Two-electron density-matrix bounds for BeSiH₂, (6e, 8o)

The model geometry is Cs, with these bond lengths in Å: Be–Si 1.99; each Si–H 1.66. Angles: H1–Si–H2 75°, H1–Si–Be 50°. H is the Coulomb Hamiltonian of 6 electrons in the 8 natural orbitals of a ¹A′ CASSCF/def2-SVP solution, with 7 inner orbitals (6 a′, 1 a″) kept full. This finite model is defined by its integrals in double precision, and its lower bounds say nothing about the continuum.

Orbitals (Cs labels; main atomic weights):
1 (a′): σ(Si–H); Si 3p 43%, H 1s 37%
2 (a″): σ(Si–H); H 1s 64%, Si 3p 27%
3 (a′): σ(Be–Si); Si 3p 50%, Be 2s 32%
4 (a′): mixed; Si 3p 40%, Be 2s 38%
5 (a″): mixed; Si 3p 67%, H 1s 20%
6 (a′): σ*(Be–Si, Si–H); Si 3p 48%, Be 2p 23%
7 (a″): on Be; Be 2p 76%, H 1s 13%
8 (a′): mixed; Be 2p 46%, H 1s 33%

The determinant Φ with occupations |22200000⟩ lies at −304.4788 hartree. E is H's lowest singlet eigenvalue, in millihartree (mEh) from there, and −E will be called the correlation energy. How closely does each positivity condition bound E, and what does it forbid?

Energy bounds are rounded outwards (lower ones down, upper ones up). The gaps and percentages that follow come from the printed numbers, and are rounded down where marked ≥.

⟨H⟩ is linear in the one- and two-electron density matrices (the moments), so its minimum under conditions that every state obeys is a lower bound, here certified in interval arithmetic. The minimizing moments are called the optimum. With annihilators a, occupations n = a†a and their total N, ⟨B†B⟩ ≥ 0 for any linear combination B of monomials aa (D), a†a† (Q) or a†a (G). For aaa (T1) or a†aa (T2), the three-electron terms cancel in ⟨B†B + BB†⟩ ≥ 0. The moments are spin-invariant, and obey the sum rules ⟨X(N − 6)⟩ = ⟨XS_z⟩ = 0 for X = 1 or a†a. So the 6 electrons form 6 singlet and 9 triplet pairs, and the 10 holes 15 and 30. The 583 distinct moments fill blocks of these sizes.
operators | A′ | A″
D, Q, spin 0 | 21 | 15
D, Q, spin 1 | 13 | 15
G, spin 0 | 34 | 30
G, spin 1 | 34 | 30
T1, spin 1/2 | 85 | 83
T1, spin 3/2 | 25 | 31
T2, spin 1/2 | 260 | 252
T2, spin 3/2 | 110 | 114

H couples Φ by V = 97 mEh to a function with occupations |22020000⟩ that lies Δ = 297 above it, so those two alone reach about Δ/2 − √(V² + Δ²/4) = −29. Full CI (606 ¹A′ functions) gives a state Ψ with the leading weights |22200000⟩ 0.888, |22020000⟩ 0.055, |12110100⟩ 0.0061, |11201100⟩ 0.0056, |11200011⟩ 0.0043, |21111000⟩ 0.0043 and occupations 1.958, 1.956, 1.854, 0.133, 0.030, 0.029, 0.022, 0.018. Ψ proves E ≤ −85.716 and is numerically exact, so a lower bound's gap to that is its own slack. Among cheaper upper bounds, CISD (73 functions) gives −79.2, CISDT (239 functions) gives −80.7 and CISDTQ (464 functions) gives −85.538.

In the ladder, Pauli caps each spin orbital at one electron. An eigenvalue is the least value of a condition's mean square over B with coefficients of norm 1, and the last column has those below −10⁻⁵ of the next two conditions, at each optimum.
conditions | E ≥ | gap | gap over −E | seconds | eigenvalues
D | −1146 | 1060.284 | 1237% | 0.2 | Q −2.0, G −5.9
D+Pauli | −770 | 684.284 | 798% | 0.2 | Q −1.0, G −2.6
DQ | −358 | 272.284 | 318% | 0.3 | G −1.0, T1 −0.25
DG | −99.25 | 13.534 | 16% | 0.3 | Q −0.037, T1 −0.038
DQG | −97.23 | 11.514 | 13% | 0.4 | T1 −0.0097, T2 −0.015
DQG+T1 | −92.35 | 6.634 | 7.7% | 0.9 | T2 −0.0079
DQG+T2 | −86.140 | 0.424 | 0.49% | 5.3 | –
DQG+T1+T2 | −86.140 | 0.424 | 0.49% | 6.9 | –

D alone lets orbital 2 [σ(Si–H)] hold 2.82 electrons, and Pauli closes 35% of the D gap.

The D+Pauli optimum violates Q, for example on orbitals 1, 2 [σ(Si–H)]. Take B₁ = a†₁↑a†₁↓ and B₂ = a†₂↑a†₂↓.
rounded mean of | Ψ | D+Pauli
B₁†B₁ = (1−n₁↑)(1−n₁↓) = 1 − n₁↑ − n₁↓ + n₁↑n₁↓ | 0.009 | 0.713
B₂†B₂ = (1−n₂↑)(1−n₂↓) = 1 − n₂↑ − n₂↓ + n₂↑n₂↓ | 0.010 | −0.070
B₁†B₂ = a₁↓a₁↑a†₂↑a†₂↓ = a†₂↑a†₂↓a₁↓a₁↑ | 0.007 | −1.166
The last column's −0.070 for B₂ is already impossible, and the cross term makes it worse. For B = B₁ + B₂, ⟨B†B⟩ = 0.713 − 0.070 − 2×1.166 = −1.689, against 0.033 in Ψ. In all, Q closes 60% of the D+Pauli gap. Imposing this 2×2 block alone gives E ≥ −696, or 18% of the gain from Q. All of Q on these 2 orbitals gives E ≥ −598, or 42% of that gain.

The DQ optimum violates G, for example on orbitals 1, 2 [σ(Si–H)]. For B = a†₂↑a₁↑, B†B = n₁↑(1−n₂↑) = n₁↑ − n₁↑n₂↑ has the mean 0.021 in Ψ, but −0.047 in that optimum. In all, G closes 96% of the DQ gap. Imposing this inequality alone gives E ≥ −355, or 1.2% of the gain from G. All of G on these 2 orbitals gives E ≥ −354, or 1.5% of that gain.

The DG optimum violates Q, for example on orbitals 1 [σ(Si–H)], 3 [σ(Be–Si)] and 4 [mixed]. Take B₁ = a†₄↑a†₄↓, B₂ = a†₃↑a†₃↓ and B₃ = a†₁↑a†₁↓.
rounded mean of | Ψ | DG
B₁†B₁ = (1−n₄↑)(1−n₄↓) = 1 − n₄↑ − n₄↓ + n₄↑n₄↓ | 0.926 | 0.921
B₂†B₂ = (1−n₃↑)(1−n₃↓) = 1 − n₃↑ − n₃↓ + n₃↑n₃↓ | 0.063 | 0.070
B₃†B₃ = (1−n₁↑)(1−n₁↓) = 1 − n₁↑ − n₁↓ + n₁↑n₁↓ | 0.009 | 0.014
B₁†B₂ = a₄↓a₄↑a†₃↑a†₃↓ = a†₃↑a†₃↓a₄↓a₄↑ | −0.230 | −0.240
B₁†B₃ = a₄↓a₄↑a†₁↑a†₁↓ = a†₁↑a†₁↓a₄↓a₄↑ | −0.010 | −0.033
B₂†B₃ = a₃↓a₃↑a†₁↑a†₁↓ = a†₁↑a†₁↓a₃↓a₃↑ | 0.006 | −0.008
For B = B₁ + 3B₂ + 3B₃, the last column gives ⟨B†B⟩ = 0.921 + 9×0.070 + 9×0.014 − 6×0.240 − 6×0.033 − 18×0.008 = −0.105, against 0.242 in Ψ. In all, Q closes 15% of the DG gap. Imposing this 3×3 block alone gives E ≥ −99.20, or 2.5% of the gain from Q. All of Q on these 3 orbitals gives E ≥ −99.18, or 3.5% of that gain.

The DQG optimum violates T1, for example on orbitals 3 [σ(Be–Si)], 4 [mixed], 6 [σ*(Be–Si, Si–H)] and 7 [on Be]. Take B₁ = a₇↓a₇↑a₄↑, B₂ = a₆↓a₆↑a₄↑ and B₃ = a₄↑a₃↓a₃↑ (braces are anticommutators).
rounded mean of | Ψ | DQG
{B₁†, B₁} = n₄↑n₇↑n₇↓ + (1−n₄↑)(1−n₇↑)(1−n₇↓) = 1 − n₄↑ − n₇↑ − n₇↓ + n₄↑n₇↑ + n₄↑n₇↓ + n₇↑n₇↓ | 0.9191 | 0.9111
{B₂†, B₂} = n₄↑n₆↑n₆↓ + (1−n₄↑)(1−n₆↑)(1−n₆↓) | 0.9170 | 0.9110
{B₃†, B₃} = n₃↑n₃↓n₄↑ + (1−n₃↑)(1−n₃↓)(1−n₄↑) | 0.0048 | 0.0053
{B₁†, B₂} = [n₄↑ + (1−n₄↑)]a†₇↑a†₇↓a₆↓a₆↑ = a†₇↑a†₇↓a₆↓a₆↑ | 0.0034 | 0.0060
{B₁†, B₃} = [n₄↑ + (1−n₄↑)]a†₇↑a†₇↓a₃↓a₃↑ = a†₇↑a†₇↓a₃↓a₃↑ | −0.0286 | −0.0530
{B₂†, B₃} = [n₄↑ + (1−n₄↑)]a†₆↑a†₆↓a₃↓a₃↑ = a†₆↑a†₆↓a₃↓a₃↑ | −0.0365 | −0.0678
For B = B₁ + B₂ + 12B₃, the last column gives ⟨B†B + BB†⟩ = 0.9111 + 0.9110 + 144×0.0053 + 2×0.0060 − 24×0.0530 − 24×0.0678 = −0.3019, against 0.9717 in Ψ. In all, T1 closes 42% of the DQG gap. Imposing this 3×3 block alone gives E ≥ −97.20, or 0.6% of the gain from T1. All of T1 on these 4 orbitals gives E ≥ −97.19, or 0.8% of that gain.

The DQG optimum violates T2, for example on orbitals 1 [σ(Si–H)], 3 [σ(Be–Si)] and 6 [σ*(Be–Si, Si–H)]. Take B₁ = a†₆↓a₃↑a₁↑ and B₂ = a†₃↓a₆↑a₁↑.
rounded mean of | Ψ | DQG
{B₁†, B₁} = n₁↑n₃↑(1−n₆↓) + (1−n₁↑)(1−n₃↑)n₆↓ = n₆↓ + n₁↑n₃↑ − n₁↑n₆↓ − n₃↑n₆↓ | 0.9058 | 0.9061
{B₂†, B₂} = n₁↑(1−n₃↓)n₆↑ + (1−n₁↑)n₃↓(1−n₆↑) | 0.0100 | 0.0030
{B₁†, B₂} = −[n₁↑ + (1−n₁↑)]a†₃↑a†₃↓a₆↓a₆↑ = −a†₃↑a†₃↓a₆↓a₆↑ | 0.0365 | 0.0678
In the last column the cross term's size exceeds the Cauchy–Schwarz limit √(0.9061×0.0030) = 0.0521. For B = B₁ − 10B₂, ⟨B†B + BB†⟩ = 0.9061 + 100×0.0030 − 20×0.0678 = −0.1499, against 1.1758 in Ψ. In all, T2 closes 96% of the DQG gap. Imposing this 2×2 block alone gives E ≥ −97.21, or 0.2% of the gain from T2. All of T2 on these 3 orbitals gives E ≥ −97.20, or 0.3% of that gain.

The DQG+T1 optimum violates T2, for example on orbitals 1, 2 [σ(Si–H)], 3 [σ(Be–Si)] and 6 [σ*(Be–Si, Si–H)]. Take B₁ = a†₃↓a₃↑a₁↑, B₂ = a†₂↓a₂↑a₁↑ and B₃ = a†₆↓a₆↑a₁↑.
rounded mean of | Ψ | DQG+T1
{B₁†, B₁} = n₁↑n₃↑(1−n₃↓) + (1−n₁↑)(1−n₃↑)n₃↓ = n₃↓ + n₁↑n₃↑ − n₁↑n₃↓ − n₃↑n₃↓ | 0.00837 | 0.00576
{B₂†, B₂} = n₁↑n₂↑(1−n₂↓) + (1−n₁↑)(1−n₂↑)n₂↓ | 0.00678 | 0.00426
{B₃†, B₃} = n₁↑n₆↑(1−n₆↓) + (1−n₁↑)(1−n₆↑)n₆↓ | 0.00238 | 0.00089
{B₁†, B₂} = [n₁↑ + (1−n₁↑)]a†₂↓a†₃↑a₃↓a₂↑ = a†₂↓a†₃↑a₃↓a₂↑ | −0.00201 | −0.00247
{B₁†, B₃} = [n₁↑ + (1−n₁↑)]a†₃↑a†₆↓a₆↑a₃↓ = a†₃↑a†₆↓a₆↑a₃↓ | 0.00032 | 0.00130
{B₂†, B₃} = [n₁↑ + (1−n₁↑)]a†₂↑a†₆↓a₆↑a₂↓ = a†₂↑a†₆↓a₆↑a₂↓ | 0.00079 | 0.00166
For B = B₁ + B₂ − 2B₃, the last column gives ⟨B†B + BB†⟩ = 0.00576 + 0.00426 + 4×0.00089 − 2×0.00247 − 4×0.00130 − 4×0.00166 = −0.00320, against 0.01621 in Ψ. In all, T2 closes 94% of the DQG+T1 gap. Imposing this 3×3 block alone gains next to nothing. All of T2 on these 4 orbitals gives E ≥ −92.33, or 0.3% of the gain from T2.

The optima's moments, here and above, are uncertified. In this selection, n with no arrow counts both spins, and S is an orbital's spin.
rounded mean of | Ψ | DQG+T1+T2 | DQG+T1 | DQG | DQ
n₁ | 1.958 | 1.957 | 1.952 | 1.950 | 1.749
n₂ | 1.956 | 1.955 | 1.952 | 1.951 | 1.760
n₃ | 1.854 | 1.853 | 1.835 | 1.827 | 1.640
n₄ | 0.133 | 0.133 | 0.145 | 0.145 | 0.241
n₅ | 0.030 | 0.031 | 0.035 | 0.037 | 0.213
n₆ | 0.029 | 0.030 | 0.034 | 0.037 | 0.218
n₇ | 0.022 | 0.022 | 0.027 | 0.030 | 0.106
n₈ | 0.018 | 0.019 | 0.022 | 0.023 | 0.072
a†₄↑a†₄↓a₃↓a₃↑ | −0.230 | −0.230 | −0.237 | −0.237 | −0.329
a†₆↑a†₆↓a₁↓a₁↑ | −0.064 | −0.065 | −0.078 | −0.090 | −0.285
a†₅↑a†₅↓a₂↓a₂↑ | −0.058 | −0.058 | −0.066 | −0.079 | −0.254
S₃·S₄ | −0.009 | −0.009 | −0.008 | −0.007 | −0.005
S₁·S₂ | −0.008 | −0.008 | −0.006 | −0.005 | 0.052

So −86.140 ≤ E ≤ −85.716. CISD provably holds at least 79.2/97.23 ≥ 81.4% of the correlation energy by DQG, and 79.2/86.140 ≥ 91.9% by DQG+T1+T2.